Keeping one direction of a positive remainder for a well between two plateaus

(a) A particle on the line has H = −d²/dx² + V with V = 36 tanh⁴x − 2 tanh³x (ħ²/2m = 1). E₀ is its lowest energy. Compare V with a solvable potential, then improve that bound by the Cauchy–Schwarz inequality.
(b) As in (a), with V = 36 tanh⁴x − 4 tanh³x.
(c) As in (a), with V = 36 tanh⁴x − 9 tanh³x.

Bounds are rounded outwards (lower ones down, upper ones up). Percentages come from the rounded numbers as printed.

(a) Put t = tanh x ∈ (−1, 1), so that t′ = 1 − t² and V = 36t⁴ − 2t³, which tends to 38 on the left and 34 on the right.

With the Rosen–Morse potential V₀ = 63t²/4, H₀ has levels eₙ = 63/4 − (7/2 − n)² while 7/2 − n > 0, and a continuum from 63/4. It has φ = (sech x)^(7/2) at energy e₀ = 7/2 and a gap Δ = 6 above it. The remainder P = V − V₀ + 17/8 is nonnegative,
  V − V₀ + 17/8 = 36t⁴ − 2t³ − 63t²/4 + 17/8 = (t − 1/2)²[36(t + 17/36)² + 17/36] + 3t²/4 ≥ 0
and dropping it gives E₀ ≥ 7/2 − 17/8 = 11/8.

Keep instead P ≥ |Pφ⟩⟨Pφ|/⟨P⟩ and H₀ ≥ e₀ + Δ(1 − |φ⟩⟨φ|). Their sum exceeds e₀ by at least the lower eigenvalue δ of a 2 × 2 matrix on the span of φ and Pφ, with trace Δ + ⟨P²⟩/⟨P⟩ and determinant Δ⟨P⟩. Averaging over the normalized φ², (n + 7)⟨tⁿ⁺¹⟩ = n⟨tⁿ⁻¹⟩, so ⟨t²⟩ = 1/8, ⟨t³⟩ = 0, ⟨t⁴⟩ = 3/80, ⟨t⁵⟩ = 0, ⟨t⁶⟩ = 1/64, ⟨t⁷⟩ = 0 and ⟨t⁸⟩ = 1/128. Then
  ⟨P⟩ = ⟨36t⁴ − 2t³ − 63t²/4 + 17/8⟩ = 27/20 − 63/32 + 17/8 = 241/160
  ⟨P²⟩ = ⟨1296t⁸ − 144t⁷ − 1130t⁶ + 63t⁵ + 6417t⁴/16 − 17t³/2 − 1071t²/16 + 289/64⟩ = 81/8 − 565/32 + 19251/1280 − 1071/128 + 289/64 = 4681/1280
  trace = 6 + (4681/1280)/(241/160) = 16249/1928 and determinant = 723/80
so E₀ ≥ 11/8 + δ = 11/8 + 16249/3856 − √((16249/3856)² − 723/80) > 2.636. From above, φ itself gives E₀ ≤ 11/8 + 241/160 = 461/160 < 2.882.

So 2.636 ≤ E₀ ≤ 2.882, a gap of 8.7% of the zero-point energy (2.82). Numerically (uncertified) E₀ ≈ 2.8217. On the same scale the lower bounds 1.375 and 2.636 miss it by 51% and 6.6%, and the upper by 2.1%. The projection recovers 87% of what dropping P lost.

(b) Put t = tanh x ∈ (−1, 1), so that t′ = 1 − t² and V = 36t⁴ − 4t³, which tends to 40 on the left and 32 on the right.

With the Rosen–Morse potential V₀ = 20t², H₀ has levels eₙ = 20 − (4 − n)² while 4 − n > 0, and a continuum from 20. It has φ = sech⁴x at energy e₀ = 4 and a gap Δ = 7 above it. The remainder P = V − V₀ + 7/2 is nonnegative,
  V − V₀ + 7/2 = 36t⁴ − 4t³ − 20t² + 7/2 = 36(t² − t/18 − 3/10)² + (67/45)(t − 27/67)² + 61/3350 ≥ 0
and dropping it gives E₀ ≥ 4 − 7/2 = 1/2.

Averaging over the normalized φ², (n + 8)⟨tⁿ⁺¹⟩ = n⟨tⁿ⁻¹⟩, so ⟨t²⟩ = 1/9, ⟨t³⟩ = 0, ⟨t⁴⟩ = 1/33, ⟨t⁵⟩ = 0, ⟨t⁶⟩ = 5/429, ⟨t⁷⟩ = 0 and ⟨t⁸⟩ = 7/1287. Then
  ⟨P⟩ = ⟨36t⁴ − 4t³ − 20t² + 7/2⟩ = 12/11 − 20/9 + 7/2 = 469/198
  ⟨P²⟩ = ⟨1296t⁸ − 288t⁷ − 1424t⁶ + 160t⁵ + 652t⁴ − 28t³ − 140t² + 49/4⟩ = 1008/143 − 7120/429 + 652/33 − 140/9 + 49/4 = 35543/5148
  trace = 7 + (35543/5148)/(469/198) = 120901/12194 and determinant = 3283/198
so E₀ ≥ 1/2 + δ = 1/2 + 120901/24388 − √((120901/24388)² − 3283/198) > 2.629. From above, φ itself gives E₀ ≤ 1/2 + 469/198 = 284/99 < 2.869.

So 2.629 ≤ E₀ ≤ 2.869, a gap of 8.6% of the zero-point energy (2.80). Numerically (uncertified) E₀ ≈ 2.8034. On the same scale the lower bounds 0.500 and 2.629 miss it by 82% and 6.2%, and the upper by 2.3%. The projection recovers 92% of what dropping P lost.

(c) Put t = tanh x ∈ (−1, 1), so that t′ = 1 − t² and V = 36t⁴ − 9t³, which tends to 45 on the left and 27 on the right.

With the Rosen–Morse potential V₀ = 20t² − 4t, H₀ has levels eₙ = 20 − (4 − n)² − 4/(4 − n)² while 4 − n > √2, and a continuum from 16. It has φ = e^(x/2) sech⁴x at energy e₀ = 15/4 and a gap Δ = 245/36 above it. The remainder P = V − V₀ + 11/3 is nonnegative,
  V − V₀ + 11/3 = 36t⁴ − 9t³ − 20t² + 4t + 11/3 = 36(t² − t/8 − 3/10)² + (83/80)(t + 52/83)² + 121/6225 ≥ 0
and dropping it gives E₀ ≥ 15/4 − 11/3 = 1/12.

Averaging over the normalized φ², (n + 8)⟨tⁿ⁺¹⟩ = n⟨tⁿ⁻¹⟩ + ⟨tⁿ⟩, so ⟨t⟩ = 1/8, ⟨t²⟩ = 1/8, ⟨t³⟩ = 3/80, ⟨t⁴⟩ = 3/80, ⟨t⁵⟩ = 1/64, ⟨t⁶⟩ = 1/64, ⟨t⁷⟩ = 1/128 and ⟨t⁸⟩ = 1/128. Then
  ⟨P⟩ = ⟨36t⁴ − 9t³ − 20t² + 4t + 11/3⟩ = 27/20 − 27/80 − 5/2 + 1/2 + 11/3 = 643/240
  ⟨P²⟩ = ⟨1296t⁸ − 648t⁷ − 1359t⁶ + 648t⁵ + 592t⁴ − 226t³ − 392t²/3 + 88t/3 + 121/9⟩ = 81/8 − 81/16 − 1359/64 + 81/8 + 111/5 − 339/40 − 49/3 + 11/3 + 121/9 = 24353/2880
  trace = 245/36 + (24353/2880)/(643/240) = 115297/11574 and determinant = 31507/1728
so E₀ ≥ 1/12 + δ = 1/12 + 115297/23148 − √((115297/23148)² − 31507/1728) > 2.499. From above, φ itself gives E₀ ≤ 1/12 + 643/240 = 221/80 < 2.763.

So 2.499 ≤ E₀ ≤ 2.763, a gap of 9.7% of the zero-point energy (2.72). Numerically (uncertified) E₀ ≈ 2.7007. On the same scale the lower bounds 0.083 and 2.499 miss it by 96% and 7.4%, and the upper by 2.3%. The projection recovers 92% of what dropping P lost.